A parabolic quantum dot with Dresselhaus coupling and an exchange field

An electron in the continuum plane has H = ½π² + ½r² + (1/3)(σ_xπ_x − σ_yπ_y) − 0.1σ_z, with π = p, Pauli matrices σ and ħ = m = e = 1. Enclose E, the second level with J = L_z − σ_z/2 = −3/2.

Bounds, including intermediate ones, are rounded outwards (lower ones down, upper ones up). Relative gaps and percentages come from the printed numbers.

With n₊ and n₋ circular quanta, L_z = n₊ − n₋ and the energy is 1 + n₊ + n₋ − 0.1σ_z. The coupling raises n₊ while turning ↓ to ↑, with the squared element (1/9)(n₊ + 1), and raises n₋ while turning ↑ to ↓, with (1/9)(n₋ + 1). The sector is a chain with energies aᵢ and bonds bᵢ from i to i + 1:
i | n₊, n₋, spin | aᵢ | bᵢ²
0 | 0, 1, ↑ | 1.9 | 2/9
1 | 0, 2, ↓ | 3.1 | 1/9
2 | 1, 2, ↑ | 3.9 | 1/3
3 | 1, 3, ↓ | 5.1 | 2/9
4 | 2, 3, ↑ | 5.9 | 4/9
5 | 2, 4, ↓ | 7.1 | 1/3
6 | 3, 4, ↑ | 7.9 | 5/9
7 | 3, 5, ↓ | 9.1 | 4/9

Cutting the chain gives upper bounds. For lower bounds, Cauchy–Schwarz trades each bond b of the tail for shifts −w and −b²/w of its two sites. If the tail then stays above ε, there are at most as many levels below ε as negative pivots dᵢ = aᵢ − ε − bᵢ²/dᵢ₊₁.

Keep 3 sites, with w alternating between 0.18 and 0.085 from b₂ on. Site 3 becomes 5.1 − 0.085 − (1/3)/0.18 ≥ 3.163, and site 4 becomes 5.9 − 0.18 − (2/9)/0.085 ≥ 3.105. Every two sites these rise by 1.4 and 0.69. At ε = 3.104:
  d₂ = 0.796 − 0.18 ≈ 0.616
  d₁ = −0.004 − (1/9)/0.616 ≈ −0.184375
  d₀ = −1.204 + (2/9)/0.184375 ≈ 0.0013
With one negative pivot, E ≥ 3.104. The plain cut at ε = 3.135 has
  d₂ = 0.765
  d₁ = −0.035 − (1/9)/0.765 ≈ −0.18024
  d₀ = −1.235 + (2/9)/0.18024 ≈ −0.0021
With two negative pivots, E ≤ 3.135.

Keep 6 sites, with w alternating between 0.071 and 0.094 from b₅ on. Site 6 becomes 7.9 − 0.094 − (1/3)/0.071 ≥ 3.1111643, and site 7 becomes 9.1 − 0.071 − (5/9)/0.094 ≥ 3.1188345. Every two sites these rise by 0.44 and 0.82. At ε = 3.1052724:
  d₅ = 3.9947276 − 0.071 ≈ 3.9237276
  d₄ = 2.7947276 − (4/9)/3.9237276 ≈ 2.68145663
  d₃ = 1.9947276 − (2/9)/2.68145663 ≈ 1.911853904
  d₂ = 0.7947276 − (1/3)/1.911853904 ≈ 0.6203767604
  d₁ = −0.0052724 − (1/9)/0.6203767604 ≈ −0.1843750328
  d₀ = −1.2052724 + (2/9)/0.1843750328 ≈ 0.00000046
With one negative pivot, E ≥ 3.1052724. The plain cut at ε = 3.1052736 has
  d₅ = 3.9947264
  d₄ = 2.7947264 − (4/9)/3.994726 ≈ 2.6834686
  d₃ = 1.9947264 − (2/9)/2.6834686 ≈ 1.91191484
  d₂ = 0.7947264 − (1/3)/1.91191484 ≈ 0.620381117
  d₁ = −0.0052736 − (1/9)/0.620381117 ≈ −0.184374975
  d₀ = −1.2052736 + (2/9)/0.184374975 ≈ −0.00000037
With two negative pivots, E ≤ 3.1052736.

In exact arithmetic, with gaps relative to the oscillator energy 1:
sites | first w | lower | upper | relative gap | seconds
2 | 0.19 | 3.09 | 3.27 | 0.18 | 0.04
3 | 0.18 | 3.104 | 3.135 | 0.031 | 0.05
4 | 0.086 | 3.1052 | 3.1067 | 0.0015 | 0.04
5 | 0.12 | 3.105268 | 3.105333 | 6.5e-5 | 0.04
6 | 0.071 | 3.1052724 | 3.1052736 | 1.2e-6 | 0.04
8 | 0.067 | 3.10527244890 | 3.10527244916 | 2.6e-10 | 0.04

The eigenstate's weights on sites 0 to 5 are about 0.10415, 0.68081, 0.19655, 0.01792, 5.5e-4 and 1.6e-5 (uncertified). The unrounded weights of all sites give ⟨σ_z⟩ ≈ −0.398. Second-order perturbation theory from site 1 gives 3.1 + (2/9)/1.2 − (1/9)/0.8 ≈ 3.1463, which is above the best upper bound by 4.1% of 1.

The lowest level at six values of J:
J | without the coupling | lower | upper
3/2 | 2.1 | 1.87215 | 1.87216
1/2 | 1.1 | 0.97273 | 0.97274
−1/2 | 0.9 | 0.81003 | 0.81004
−3/2 | 1.9 | 1.73104 | 1.73105
−5/2 | 2.9 | 2.65976 | 2.65977
−7/2 | 3.9 | 3.59430 | 3.59431
Of these, J = −1/2 is the lowest. Any other J has n₊ ≥ 2 or n₋ ≥ 4, so its quanta carry at least 2. Completing squares with a share 0.25 of that energy absorbs the coupling, and leaves at least 1 + 0.75·2 + min(0.1 − (1/9)/0.25, −0.1 − (1/9)/0.25) ≥ 1.955, so J = −1/2 is the ground state.